A particle in a wavy disc with the harmonics 1 and 5

A hard wall follows (ρ cos t, ρ sin t), with ρ = 1 + 0.2 cos t − 0.1 cos 5t. Bound the lowest eigenvalue λ of the continuum −∇² inside.

Bounds, including those on the sums u and v, are rounded outwards (lower ones down, upper ones up). Percentages come from the printed bounds.

The area is 1.025π, so Faber–Krahn gives λ ≥ 5.642. In polar coordinates, these two sums solve −∇²ψ = k²ψ exactly, for k = 2.33 and 2.54:

u = J₀(2.33r) + 0.44 J₁(2.33r) cos θ + 0.07 J₂(2.33r) cos 2θ + 0.01 J₃(2.33r) cos 3θ − 0.01 J₄(2.33r) cos 4θ − 6.9 J₅(2.33r) cos 5θ
v = J₀(2.54r) + 0.6 J₁(2.54r) cos θ − 0.06 J₂(2.54r) cos 2θ + 0.25 J₃(2.54r) cos 3θ + 0.19 J₄(2.54r) cos 4θ − 4.2 J₅(2.54r) cos 5θ

Along the part of the wall that symmetry doesn't repeat, with each term rounded to three decimals and left out if that gives zero:

t | r | u on the wall | v on the wall
0° | 1.100 | −0.079 + 0.212 + 0.032 + 0.002 − 0.001 − 0.150 = 0.016 | −0.183 + 0.247 − 0.029 + 0.068 + 0.020 − 0.133 = −0.010
15° | 1.167 | −0.151 + 0.185 + 0.029 + 0.002 − 0.050 = 0.015 | −0.248 + 0.204 − 0.025 + 0.054 + 0.012 − 0.045 = −0.048
30° | 1.260 | −0.237 + 0.138 + 0.017 + 0.001 + 0.235 = 0.154 | −0.320 + 0.136 − 0.015 − 0.015 + 0.205 = −0.009
45° | 1.212 | −0.195 + 0.125 − 0.002 + 0.001 + 0.162 = 0.091 | −0.286 + 0.131 − 0.057 − 0.027 + 0.142 = −0.097
60° | 1.050 | −0.021 + 0.112 − 0.015 − 0.002 − 0.061 = 0.013 | −0.128 + 0.135 + 0.014 − 0.062 − 0.009 − 0.055 = −0.105
75° | 0.955 | 0.096 + 0.063 − 0.024 − 0.001 − 0.077 = 0.057 | −0.011 + 0.080 + 0.023 − 0.036 + 0.006 − 0.069 = −0.007
90° | 1.000 | 0.039 − 0.029 − 0.001 = 0.009 | −0.068 + 0.027 + 0.015 = −0.026
105° | 1.045 | −0.015 − 0.058 − 0.026 + 0.001 + 0.115 = 0.017 | −0.122 − 0.071 + 0.024 + 0.043 + 0.009 + 0.103 = −0.014
120° | 0.950 | 0.103 − 0.122 − 0.014 + 0.002 + 0.039 = 0.008 | −0.004 − 0.155 + 0.013 + 0.050 − 0.006 + 0.035 = −0.067
135° | 0.788 | 0.319 − 0.181 + 0.001 − 0.023 = 0.116 | 0.223 − 0.245 + 0.023 − 0.006 − 0.021 = −0.026
150° | 0.740 | 0.384 − 0.221 + 0.010 − 0.021 = 0.152 | 0.293 − 0.302 − 0.010 − 0.003 − 0.019 = −0.041
165° | 0.833 | 0.258 − 0.246 + 0.021 − 0.001 + 0.011 = 0.043 | 0.158 − 0.328 − 0.020 − 0.026 + 0.004 + 0.010 = −0.202
180° | 0.900 | 0.168 − 0.250 + 0.026 − 0.001 + 0.061 = 0.004 | 0.063 − 0.325 − 0.025 − 0.044 + 0.010 + 0.055 = −0.266

A fine grid with a bound on the second derivative proves u ≥ 0.0029 and v ≤ −0.0056 on the whole wall. As v(0) = 1, a nodal domain of v lies inside, so λ ≤ 2.54² = 6.4516. If u were negative somewhere inside, that nodal domain would have the level 2.33², and so by Faber–Krahn an area of at least 1.065π. The area 1.025π is too small. So u is positive, and by Barta λ ≥ 2.33² = 5.4289, which falls short of the first bound. Linear programs for the coefficients, which must leave a margin for the gaps in the grid, give:

highest order | lower | upper | gap/upper | time
0 | 3.6 | 10.7 | 66% | 0.2 s
1 | 4.67 | 7.09 | 34% | 0.4 s
2 | 4.70 | 6.97 | 33% | 0.4 s
4 | 4.83 | 6.69 | 28% | 0.6 s
7 | 5.67 | 6.21 | 8.7% | 0.9 s
11 | 5.78 | 6.10 | 5.2% | 1.3 s
17 | 5.87 | 6.01 | 2.3% | 1.6 s

The best lower bound, 5.87, beats Faber–Krahn by 4.0%.